Two equal rooms joined by one door

The hard box 0 < x < 14, 0 < y < 4 has a thin hard wall at x = 7, open for 0 < y < 1. Bound the lowest levels of the continuum −∇².

Bounds, including those on the lowest level's shift, are rounded outwards (lower ones down, upper ones up). Gaps and the shift come from the printed numbers.

Without the wall, the first levels are 53π²/784 = 0.6672 and 65π²/784 = 0.8182708. With the door shut, the first is 65π²/784 = 0.8182708. At energy E, the mode sin qy with q = mπ/4 has κ = √(q² − E), and with unit value at the wall and zero at both ends, its slope drops there by D = 2κ coth 7κ.

Weinstein's method lowers the levels by relaxing ψ = 0 on the wall to the single condition ∫gψ dy = 0. Take g = 2 on (1, 1.25) and 1 on (1.25, 4), so that G = ∫g sin qy dy = [2 cos(q) − cos(5q/4) − cos(4q)]/q. At E = 0.813:

m | κ | D | G | G²/D ≤
1 | 0.442888i | −21.395 | 2.3665 | −0.2617
2 | 1.286 | 2.572 | −0.393 | 0.0601
3 | 2.177 | 4.354 | 0.240 | 0.0133
4 | 3.0094 | 6.019 | −0.730 | 0.0886
5 | 3.822 | 7.644 | −0.155 | 0.0032
6 | 4.6253 | 9.251 | −0.4083 | 0.0181
7 | 5.423 | 10.85 | 0.288 | 0.0077
8 | 6.218 | 12.44 | 0.159 | 0.0021
9 | 7.011 | 14.02 | 0.459 | 0.0151
10 | 7.802 | 15.60 | −0.010 | 0.0001

The later terms add at most 0.0214, for a total of at most −0.032. A negative total means that the constraint removes the one level below E, so λ₁ ≥ 0.813. From above, let ψ solve −∇²ψ = Eψ in each room. Across the door it is piecewise linear, with 0 at the ends and 1 at 0.5. Its transform is F = [4 sin(q/2) − 2 sin(q)]/q². At E = 0.818:

m | κ | D | F | F²D ≤
1 | 0.44849718i | −424.6 | 0.1889 | −15.15
2 | 1.2843 | 2.569 | 0.3357 | 0.29
3 | 2.1757 | 4.351 | 0.411 | 0.74
4 | 3.0086 | 6.017 | 0.405 | 0.99
5 | 3.8214 | 7.643 | 0.331 | 0.84
6 | 4.625 | 9.250 | 0.217 | 0.44
7 | 5.423 | 10.85 | 0.097 | 0.11
9 | 7.010 | 14.02 | −0.059 | 0.05
10 | 7.802 | 15.60 | −0.078 | 0.10
11 | 8.592 | 17.18 | −0.0685 | 0.09

The modes that the table skips have F = 0. The later terms add at most 0.13, for a total of at most −11.37. This has the sign of ∫|∇ψ|² − Eψ², so λ₁ ≤ 0.818. With several functions of each kind the sums become matrices, whose negative eigenvalues count the levels. The first row below starts afresh, with a constant g on each piece of wall and a single hat function in each door, and later rows subdivide these, most finely near the wall's tips. Levels that the first row already fixes to within 0.05% are left out.

functions g, ψ | λ₁ | λ₃ | λ₅ | λ₁'s gap/shift | time
1, 1 | 0.8122 to 0.8172 | 1.394 to 1.418 | 2.30 to 2.42 | 296% | 0.1 s
4, 2 | 0.8156 to 0.8169 | 1.411 to 1.417 | 2.403 to 2.415 | 77% | 0.1 s
8, 5 | 0.81645 to 0.81664 | 1.414 to 1.416 | 2.410 to 2.412 | 11% | 0.1 s
16, 12 | 0.816564 to 0.816583 | 1.415 to 1.416 | 2.411 to 2.412 | 1.1% | 0.2 s

The shift of λ₁ from the shut room is 0.001687 to 0.001707, and the table divides by the first. This shift is also the splitting from the lowest odd state, since that ignores the door.